Testing second-order perturbation theory for a Coulomb-plus-linear potential in three dimensions

(a) A particle in three dimensions has H = −∇² + V with V = 2r/5 − 6/r (ħ²/2m = 1). E₀ is its lowest energy with angular momentum ℓ = 2. Let C be the energy through second order in P = 2r/5. First order is too high and the second-order term is negative, which suggests E₀ ≥ C. Prove or refute this.
(b) As in (a), with V = 2r/5 − 8/r and ℓ = 3.

Bounds are rounded outwards (lower ones down, upper ones up). Gaps and percentages come from the rounded numbers as printed.

(a) Writing ψ = r²Yf(r), with Y a spherical harmonic, makes f a radial function in 7 dimensions, with ∇²f = f″ + 6f′/r and weight r⁶.

Without P the state is φ = e^(−r), at energy −1. Averaging over the normalized φ², ⟨rⁿ⁺¹⟩/⟨rⁿ⟩ = (n + 7)/2, so ⟨r⟩ = 7/2, ⟨r²⟩ = 14 and ⟨r³⟩ = 63. Then the first order is ⟨2r/5⟩ = 7/5. The correction gφ solves −∇²g + 2g′ = 7/5 − 2r/5, and matching powers gives g = −r²/10. The second order is
  ⟨g(P − 7/5)⟩ = ⟨−r³/25 + 7r²/50⟩ = −63/25 + 49/25 = −14/25
so C = −1 + 7/5 − 14/25 = −4/25 = −0.16.

For real W(r), integrating ‖f′ + Wf‖² by parts gives H = A†A + U, with A = d/dr + W and U = V + div W − W², where div W = W′ + 6W/r (it is enough to treat f that vanish near r = 0). As A†A ≥ 0, E₀ ≥ inf U, and a number lies under U if the difference can be written with no negative term. With W = a, U = 2r/5 − a² + (6a − 6)/r, and inf U is largest near a = 1.34. For W = 4/3,
  div W = 8/r and W² = 16/9
  U = 2r/5 − 16/9 + 2/r
  rU = 2r²/5 − 16r/9 + 2 = (2/5)(r − 20/9)² + 2/81 ≥ 0
so E₀ ≥ 0. That exceeds C, so the claim is true here.

Upper bound. The mean energy of any trial state is at least E₀. Take f = φ = r^(2/3) e^(−5r/3), so that f′/φ = 2/(3r) − 5/3. Averaging over the normalized φ², ⟨rⁿ⁺¹⟩/⟨rⁿ⟩ = (3n + 25)/10, so ⟨1/r²⟩ = 50/209, ⟨1/r⟩ = 5/11 and ⟨r⟩ = 5/2. Then
  kinetic = ⟨25/9 − 20/(9r) + 4/(9r²)⟩ = 25/9 − 100/99 + 200/1881 = 1175/627
  potential = ⟨2r/5 − 6/r⟩ = 1 − 30/11 = −19/11
and E₀ ≤ 1175/627 − 19/11 = 92/627 < 0.147.

So 0.000 ≤ E₀ ≤ 0.147, a gap of 7.9% of the kinetic energy (1.86). Numerically (uncertified) E₀ ≈ 0.1437. On the same scale the lower bound misses it by 7.7%, and the upper by 0.18%. C = −0.16 lies below the numerical E₀ by 16% of that scale.

(b) Writing ψ = r³Yf(r), with Y a spherical harmonic, makes f a radial function in 9 dimensions, with ∇²f = f″ + 8f′/r and weight r⁸.

Without P the state is φ = e^(−r), at energy −1. Averaging over the normalized φ², ⟨rⁿ⁺¹⟩/⟨rⁿ⟩ = (n + 9)/2, so ⟨r⟩ = 9/2, ⟨r²⟩ = 45/2 and ⟨r³⟩ = 495/4. Then the first order is ⟨2r/5⟩ = 9/5. The correction gφ solves −∇²g + 2g′ = 9/5 − 2r/5, and matching powers gives g = −r²/10. The second order is
  ⟨g(P − 9/5)⟩ = ⟨−r³/25 + 9r²/50⟩ = −99/20 + 81/20 = −9/10
so C = −1 + 9/5 − 9/10 = −1/10 = −0.1.

For real W(r), integrating ‖f′ + Wf‖² by parts gives H = A†A + U, with A = d/dr + W and U = V + div W − W², where div W = W′ + 8W/r (it is enough to treat f that vanish near r = 0). With W = a, U = 2r/5 − a² + (8a − 8)/r, and inf U is largest near a = 1.40. For W = 3/2,
  div W = 12/r and W² = 9/4
  U = 2r/5 − 9/4 + 4/r
  r(U − 1/4) = 2r²/5 − 5r/2 + 4 = (2/5)(r − 25/8)² + 3/32 ≥ 0
so E₀ ≥ 1/4 = 0.25. That exceeds C, so the claim is true here.

Upper bound. Take f = φ = r^(2/3) e^(−5r/3), so that f′/φ = 2/(3r) − 5/3. Averaging over the normalized φ², ⟨rⁿ⁺¹⟩/⟨rⁿ⟩ = (3n + 31)/10, so ⟨1/r²⟩ = 1/7, ⟨1/r⟩ = 5/14 and ⟨r⟩ = 31/10. Then
  kinetic = ⟨25/9 − 20/(9r) + 4/(9r²)⟩ = 25/9 − 50/63 + 4/63 = 43/21
  potential = ⟨2r/5 − 8/r⟩ = 31/25 − 20/7 = −283/175
and E₀ ≤ 43/21 − 283/175 = 226/525 < 0.4305.

So 0.2500 ≤ E₀ ≤ 0.4305, a gap of 8.8% of the kinetic energy (2.04). Numerically (uncertified) E₀ ≈ 0.42764. On the same scale the lower bound misses it by 8.7%, and the upper by 0.14%. C = −0.1 lies below the numerical E₀ by 26% of that scale.